A local average in the hard-core lattice gas on a three-dimensional net with coordination 6

The infinite net has sites A and B in each cell (x,y,z). The bonds are A–B, A–B(0,1,0), A–B(0,0,−1), A–B(1,1,0), A–B(1,0,−1), A–B(0,1,−1) and their translates, where a bare letter means cell 0. Each site holds n = 0 or 1 particles. The Boltzmann weight has a factor (1 − nᵢnⱼ) for each bond and (1/2)^nᵢ for each site. Bound ⟨nᵢ⟩ on site B, averaged over the lattice's symmetries, in any periodic Gibbs state.

Bounds are rounded outwards (lower ones down, upper ones up), and the gaps between them come from the printed numbers.

Averaging over lattice symmetries keeps a state Gibbs. In a Gibbs state any finite set of free sites has Boltzmann probabilities given its boundary (the Dobrushin–Lanford–Ruelle equations), but the boundary's distribution is unknown. So any quantity's average lies between its least and greatest conditional mean, and terms that average to zero by symmetry may be added to it first. The tables give these conditional means, with one boundary state for each distinct row of means, and in each ⟨X⟩ is the wanted average. Boundary states that break an exclusion, or leave the free sites no allowed state, cannot occur and are left out.

Let site 0 = A be free, with the boundary 1 = B, 2 = B(0,1,0), 3 = B(0,0,−1), 4 = B(1,1,0), 5 = B(1,0,−1), 6 = B(0,1,−1). Take X = n₀ and Y = (n₁ + n₂ + n₃ + n₄ + n₅ + n₆)/6. By symmetry ⟨X⟩ = ⟨Y⟩.
boundary | odds 0:1 | X | Y | X − (2/3)(X − Y) | X − (1/4)(X − Y)
000000 | 2:1 | 1/3 | 0 | 1/9 | 1/4
000001 | 1:0 | 0 | 1/6 | 1/9 | 0.042
000011 | 1:0 | 0 | 1/3 | 0.222 | 0.083
000111 | 1:0 | 0 | 1/2 | 0.333 | 0.125
001111 | 1:0 | 0 | 2/3 | 0.444 | 0.167
011111 | 1:0 | 0 | 5/6 | 0.556 | 0.208
111111 | 1:0 | 0 | 1 | 0.667 | 1/4
X − (2/3)(X − Y) is least at 000000 and 000001, so ⟨X⟩ ≥ 1/9. X − (1/4)(X − Y) is greatest at 000000 and 111111, so ⟨X⟩ ≤ 1/4.

Using every such identity gives a linear program for the boundary states' probabilities. Each row below adds one set of free sites, which replaces any that it contains. Gaps are relative to |⟨nᵢ⟩|, which is 0.148 at the Monte Carlo estimate.
region added | unknowns | ⟨nᵢ⟩ ≥ | ⟨nᵢ⟩ ≤ | gap | time
each single site | 30 | 0.111 | 0.250 | 94% | <0.01 s
B(0,0,−1), A | 114 | 0.111 | 0.185 | 50% | 0.01 s
A, B | 278 | 0.111 | 0.175 | 43% | 0.04 s
B(1,0,−1), A | 470 | 0.111 | 0.175 | 43% | 0.1 s
A, B(0,1,0), A(0,1,1) | 938 | 0.117 | 0.175 | 39% | 0.5 s
A, B(1,1,0), A(0,1,1) | 2,114 | 0.119 | 0.175 | 38% | 7 s

In row 3, the range is [0.000, 0.251] from one region and its own symmetries alone, [0.111, 0.215] with identities between single sites and [0.111, 0.183] with those between pairs. With the weight (1/2)^(nᵢ) changed to w^(nᵢ), row 3 gives [0.083, 0.101] at w = 1/5, [0.099, 0.138] at w = 1/3, [0.117, 0.205] at w = 2/3 and [0.121, 0.226] at w = 4/5.